The spin of five strongly repelling electrons on a six-site cluster with 12 bonds

The six sites have one orbital each, and the 12 bonds are 1–2–3–4–5–6, 1–3, 1–4, 1–6, 2–4, 2–5, 2–6 and 3–5. The Hamiltonian is H = −t Σ hᵢⱼ + U Σ nᵢ↑nᵢ↓, where hᵢⱼ = Σσ (c†ᵢσ cⱼσ + h.c.) hops along a bond. Here t = −1, so energies are in units of |t|.

This finite Hubbard model holds five electrons, and E(S) is its lowest energy with total spin S. Which spin does the ground state have at large U, and from which U on can that be proved?

Each U that suffices for the proof is rounded up, as are bounds marked ≤, and any U up to which a trial state wins is rounded down. Ratios and percentages come from the printed numbers.

The one-electron levels are −2.1848, −1.2446, −1, 0, 0.3616 and 4.0678. The fully polarized state fills the lowest five, for an energy of −4.0678 at any U. There is one hole, and the product of the matrix elements −t is positive around every loop, so Nagaoka's theorem puts that state among the lowest at U = ∞. Let T be the hopping, P project on states with no doubly occupied site, and Q = 1 − P. At U = ∞ only PTP is left.

S | multiplets in P | in Q | lowest of T | lowest of PTP
1/2 | 30 | 180 | −7.8588 | −3.3417
3/2 | 24 | 60 | −6.6142 | −3.7678
5/2 | 6 | 0 | −4.0678 | −4.0678

The sextet wins at U = ∞, and since that state feels no repulsion, its energy E* ≈ −4.0678 is an upper bound at every U. For another spin, let γ be the height of PTP above E*, and κ the depth of T below E*, so that Q(H − E*)Q ≥ U − κ. With B = QTP, the Schur complement shows that this spin lies above E* once U > κ + ‖B(PTP − E*)⁻¹B†‖, and more crudely once U > κ + ‖B‖²/γ. For S = 3/2 the crude value is about 2.5464 + 17.00/0.3000. Keeping all of QHQ gives the exact U at which the spin passes E*. Each value is rounded up and verified (0.05 s in all), and covers every larger U.

S | κ | γ | ‖B‖² | U that suffices: crude | with the resolvent | with all of QHQ
1/2 | 3.7910 | 0.7261 | 23.00 | 35.5 | 16 | 10.9
3/2 | 2.5464 | 0.3000 | 17.00 | 59.3 | 22 | 18.1

So the ground state is a sextet for every U ≥ 18.1. The crude test asks for 3.3 times that, and the resolvent for 1.22 times. Trial states show where full polarization fails. Moving the top electron to the lowest orbital with its spin reversed gains 2.5464, and costs U times the double occupancy Σ⟨nᵢ↑⟩⟨nᵢ↓⟩ = 2×0.8338×0.2555 + 0.7530×0.0062 + 2×0.6355×0.1171 + 0.3086×0.2488 ≈ 0.656. A Gutzwiller factor g on the doubly occupied amplitudes trades one for the other.

g | ⟨T⟩ − E* ≤ | double occupancy ≤ | beats E* for U <
1 | −2.5463 | 0.65620 | 3.88
0.7 | −2.3743 | 0.48327 | 4.91
0.5 | −1.9204 | 0.32303 | 5.94
0.3 | −0.9998 | 0.14660 | 6.81
0.2 | −0.3473 | 0.07093 | 4.89
0.1 | 0.3932 | 0.01873 | never

The best state with one reversed spin beats E* up to U = 18. The threshold for full polarization therefore lies between 18 and 18.1. The table's best Gutzwiller state gets to 38% of the latter. Uncertified values of E(S) − E*, for the spins that depend on U, are:

U | S = 1/2 | S = 3/2
0.5 | −3.284 | −2.233
1 | −2.824 | −1.949
2 | −2.048 | −1.478
5 | −0.750 | −0.683
10 | −0.059 | −0.230
20 | 0.324 | 0.029
50 | 0.563 | 0.191

Other electron numbers N < 6 go the same way.

N | E* | other S | κ | γ | ‖B‖² | U with the resolvent | with all of QHQ
2 | −3.5034 (S = 0) | 1 | −0.0740 | 0.0740 | 0.00 | 0 | 0
3 | −4.4294 (S = 3/2) | 1/2 | 1.1848 | 0.0603 | 18.54 | 68.3 | 63.9
4 | −4.8591 (S = 1) | 0 | 1.9997 | 0.2265 | 22.59 | 29.3 | 24.6
4 | the same | 2 | −0.4297 | 0.4297 | 0.00 | 0 | 0